The monomer–dimer gas on the stacked kagome lattice with two types of bond

The infinite stacked kagome lattice has sites A, B and C in each cell (r₁,r₂,r₃). With a bare letter meaning cell 0, the bonds of type 1 are the translates of A–A(0,0,1), A–B, A–C, B–B(0,0,1), B–C and C–C(0,0,1); those of type 2 are the translates of A–B(−1,0,0), A–C(0,−1,0) and B–C(1,−1,0). Dimers cover bonds, no two sharing a site, with activity 3z on type 1 and z on type 2, where z = 1/4. Bound the pressure p = lim (ln Z)/N per site.

Bounds are rounded outwards (lower ones down, upper ones up). Gaps and percentages come from the printed numbers.

By Heilmann–Lieb the matching polynomial's roots are real, with squares x ≤ 4×13 = 52, as a path continues along bonds of total weight at most 13. So p is the mean of g(x) = ½ ln(1 + (1/4)x), whose derivatives alternate in sign. By Godsil, ⟨xᵏ⟩ counts closed walks of length 2k on the tree of self-avoiding paths, each outward step weighted by its activity over z.

From any site, the paths of 1, 2, … steps weigh 14, 158, 1734, 18474, 193278, and the closed walks of 2, 4, … steps 14, 14² + 4×3×11 + 2×13 = 354, 14³ + 2×14×158 + 4×3×11² + 2×13² + 1734 = 10692, then 352386 and 12232044.
With two rings of 3 bonds per cell, of total weight 28, the mean first departs from that on the tree of all non-reversing paths at k = 3: 10748 − 6×28/3 = 10692.

For k = 0, 1, …, the moments mₖ = ⟨xᵏ⟩ begin 1, 14, 354, 10692, 352386, 12232044, 439445628, 16178942808. The means of (52 − x)xᵏ begin 38, 374, 7716, 203598, 6092028, 196620660.

A Gauss, Radau or Lobatto rule replaces the spectrum by a few weighted nodes with the same moments up to order K, fixing none, one or both ends of x's range as nodes. The others are the roots of a polynomial that is orthogonal under the weight which vanishes at those ends. The rule integrates a Hermite interpolant of g, whose remainder has one sign, so rules with a node at 0 give lower bounds and the others upper bounds.
K = 1: Lobatto gives (19/26) g(0) + (7/26) g(52), so p ≥ 0.355.
   Gauss gives g(14), so p ≤ 0.753.
K = 2: Radau gives (79/177) g(0) + (98/177) g(177/7), so p ≥ 0.551.
   Radau gives (722/801) g(187/19) + (79/801) g(52) ≈ 0.5595 + 0.1301, so p ≤ 0.690.
K = 3: Lobatto gives 0.38215 g(0) + 0.57790 g(3858/187) + 0.039950 g(52) ≈ 0 + 0.5252 + 0.0527, so p ≥ 0.577.
   Gauss, from the roots of 79x² − 2868x + 12186, gives 0.6568 g(4.914) + 0.3432 g(31.39) ≈ 0.2632 + 0.3741, so p ≤ 0.638.
K = 4: Radau, from the roots of 677x² − 31901x + 289605, gives 0.2854 g(0) + 0.4830 g(12.28) + 0.2316 g(34.84) ≈ 0 + 0.339 + 0.263, so p ≥ 0.602.
   Radau, from the roots of 38333x² − 1212735x + 4152249, gives 0.59326 g(3.9062) + 0.39011 g(27.731) + 0.016625 g(52) ≈ 0.20211 + 0.40396 + 0.02194, so p ≤ 0.629.
K = 5: Lobatto, from the roots of 461361x² − 19651564x + 154276179, gives 0.25836 g(0) + 0.45927 g(10.38) + 0.27548 g(32.21) + 0.0068884 g(52) ≈ 0 + 0.294 + 0.303 + 0.009, so p ≥ 0.606.
   Gauss, from the roots of 11807x³ − 682390x² + 9626163x − 19440666, gives 0.47004 g(2.4161) + 0.3630 g(18.46) + 0.16695 g(36.921) ≈ 0.1111 + 0.3132 + 0.1941, so p ≤ 0.619.

Gaps are relative to the last row's midpoint, p ≈ 0.613, and K = 9 is skipped.
K | p ≥ | p ≤ | gap/p
6 | 0.6108 | 0.6165 | 0.93%
7 | 0.6117 | 0.6145 | 0.46%
8 | 0.6127 | 0.6141 | 0.23%
10 | 0.61315 | 0.61349 | 0.055%
These rules and 10 exact moments took 0.6 s. The Mayer series begins 7/4 − 177/32 + 891/32 − 176193/1024 ≈ −148.0, with growing terms. Over a range of z, K = 8 gives:
z | p ≥ | p ≤
1/16 | 0.271989 | 0.271998
1/8 | 0.42196 | 0.42212
1/4 | 0.6127 | 0.6141
1/2 | 0.8381 | 0.8447
1 | 1.089 | 1.110
5/2 | 1.446 | 1.504

The covered share of the sites is ρ = ⟨zx/(1 + zx)⟩. Its derivatives in x alternate too, and the rules without the top node are Padé approximants. These are the first few.
ρ ≤ 14z/(1 + 14z) ≤ 0.7778
ρ ≥ 98z/(7 + 177z) ≥ 0.4780
ρ ≤ (1106z + 12186z²)/(79 + 2868z + 12186z²) ≤ 0.6665
ρ ≥ (9478z + 206956z²)/(677 + 31901z + 289605z²) ≥ 0.5720
ρ ≤ (165298z + 5373782z² + 19440666z³)/(11807 + 682390z + 9626163z² + 19440666z³) ≤ 0.6260
K = 10 gives 0.6065 ≤ ρ ≤ 0.6088. The Bethe approximation, which ignores rings, gives p ≈ 0.61411, and that lies 0.10% of p above the upper bound.